Stability against breakup of charges (+3, −1, +2, −2, −2) of masses (∞, 2, 1.5, 1, 1) in a plane

Five point charges move in a continuous plane, with H = Σ pᵢ²/2mᵢ + Σᵢ<ⱼ qᵢqⱼ/rᵢⱼ and ħ = 1. Particles 1 to 5 have charges +3, −1, +2, −2, −2 and masses ∞, 2, 1.5, 1, 1. E is the bottom of the spectrum, with identical particles symmetric in space. Labels such as 12 name groups of particles. Is there a bound state, and by how much?

All bounds are rounded outwards (lower ones down, upper ones up), with T rounded up. Percentages come from the printed numbers and, except the first trial function's, are rounded down.

By the HVZ theorem the continuum starts at the lowest breakup into two fragments. A trial energy proves binding only against lower bounds on those. A fragment with no attraction counts as 0, and a pair with attraction −g/r and ν = 1/mᵢ + 1/mⱼ has −2g²/ν. Triples are bounded below by a verified local energy (Barta) or by their pairs, and quadruples by a splitting into triples. Upper bounds come from Gaussians or from their own breakups. Rounded outwards:
12: g = 3, ν = 0.5, energy −36
14, 15: g = 6, ν = 1, energy −72
23: g = 2, ν = 7/6, energy [−6.858, −6.857]
34, 35: g = 4, ν = 5/3, energy −19.2
123: [−36.055, −36.000], not shown to be below its pair 12
124, 125: [−83.739, −83.432], at least 15% below its pair 14
134, 135: [−72.111, −72.000], not shown to be below its pair 14
145: [−97.611, −97.146], at least 34% below its pair 14
234, 235: [−19.366, −19.256], at least 0.29% below its pair 34
345: [−21.616, −21.436], at least 11% below its pair 34
1234, 1235: [−87.255, −83.723]
1245: [−100.208, −97.146]
1345: [−118.157, −107.900]
2345: [−22.981, −21.436]

The breakups, up to symmetry, are:
fragments | their charges | energy
1345 + 2 | +1, −1 | [−118.157, −107.900]
145 + 23 | −1, +1 | [−104.469, −104.003]
124 + 35 | 0, 0 | [−102.939, −102.632]
1245 + 3 | −2, +2 | [−100.208, −97.146]
234 + 15 | −1, +1 | [−91.366, −91.256]
1234 + 5 | +2, −2 | [−87.255, −83.723]
134 + 25 | +3, −3 | [−72.111, −72.000]
345 + 12 | −2, +2 | [−57.616, −57.436]
123 + 45 | +4, −4 | [−36.055, −36.000]
2345 + 1 | −3, +3 | [−22.981, −21.436]
245 + 13 | −5, +5 | 0
The lowest is 1345 + 2. If the lowest breakup has oppositely charged fragments, their 1/r tail binds them. So it's enough to get below the breakups whose fragments aren't oppositely charged, which lie at or above −102.939 (124 + 35). The fragments 1345 + 2 already do, so the system is bound whatever a trial function gives.

A first trial function is exp(−Σ aᵢⱼrᵢⱼ²), with a₁₂ = 1.5, a₁₄ = a₁₅ = 33, a₂₃ = 4.0, a₃₄ = a₃₅ = 0.91 and the rest zero. Its kinetic energy is Σaν ≈ (1.5 × 0.5 + 2 × 33 × 1 + 4.0 × 7/6 + 2 × 0.91 × 5/3) ≈ 74.5. Each ⟨1/r⟩ is √(2π/Ω), where Ω is the pair's resistance in a network of conductances aᵢⱼ: Ω₁₂ = 0.3666, Ω₁₃ = 0.3494, Ω₁₄ = Ω₁₅ = 0.02974, Ω₂₃ = 0.2078, Ω₂₄ = Ω₂₅ = 0.3827, Ω₃₄ = Ω₃₅ = 0.3604, Ω₄₅ = 0.05898. The potential energy is −3 × 4.140 + 6 × 4.241 − 12 × 14.54 − 2 × 5.499 + 4 × 4.052 − 8 × 4.175 + 4 × 10.32 ≈ −148.4. The total, about −73.9, is 37% short of −118.157.

Sums of such Gaussians, symmetrized and with every aᵢⱼ locally optimized as a random search adds terms, under a growing cap on their widths, give in ball arithmetic the upper bounds U. Margins are relative, and rounded down.
Gaussians | U | margin below −118.157 | below −107.900 (no proof) | seconds
1 | −87.2 | −26.2% | −19.2% | 0.02
4 | −104.4 | −11.7% | −3.25% | 0.09
12 | −112.1 | −5.13% | 3.89% | 0.5
35 | −115.258 | −2.46% | 6.81% | 1.7
100 | −115.991 | −1.84% | 7.49% | 4.6
300 | −116.132 | −1.72% | 7.62% | 20

The system is bound, as argued above. But U doesn't get below −118.157, so no least binding energy is proved. A separate splitting of H into triples gives E ≥ −144.42, so the binding energy is at most 36.6.

In the last trial state (⟨1/r⟩ is rounded so as to raise the energy, and ⟨r⟩ is uncertified):
pairs | qᵢqⱼ | ⟨1/r⟩ | ⟨r⟩ | ⟨r⟩ of the pair alone
12 | −3 | 14.435 | 0.161 | 0.0833
13 | +6 | 6.5837 | 0.215 | –
14, 15 | −6 | 17.893 | 0.124 | 0.0833
23 | −2 | 7.1927 | 0.244 | 0.292
24, 25 | +2 | 7.9350 | 0.217 | –
34, 35 | −4 | 8.2245 | 0.219 | 0.208
45 | +4 | 8.6776 | 0.191 | –
Its potential energy is thus V ≤ −232.24, and its kinetic energy is found to be T ≤ 29.662/m₂ + 16.136/m₃ + 45.273/m₄ + 45.273/m₅. For other masses the same state, best dilated, gives E ≤ −V²/(4T). That proves binding if it's below each breakup whose fragments don't have opposite charges, since a 1/r tail binds any that do. For a fragment of three or more, lighter particles keep the lower bound, and ones f times as heavy at worst multiply it by f. For example:
change | T | E ≤ | those breakups ≥ | verdict
m₂ × 0.8 | 119.85 | −112.50 | −102.94 (124 + 35) | bound
m₂ × 1.25 | 113.17 | −119.14 | −123.88 (124 + 35) | undecided
m₃ × 0.8 | 118.83 | −113.47 | −101.20 (124 + 35) | bound
m₃ × 1.25 | 113.99 | −118.28 | −104.61 (124 + 35) | bound
m₄ × 0.8 | 127.46 | −105.78 | −102.94 (124 + 35) | bound
m₄ × 1.25 | 107.08 | −125.92 | −123.88 (124 + 35) | bound
m₄ and m₅ × 0.8 | 138.78 | −97.15 | −100.44 (124 + 35) | undecided
m₄ and m₅ × 1.25 | 98.026 | −137.55 | −126.50 (124 + 35) | bound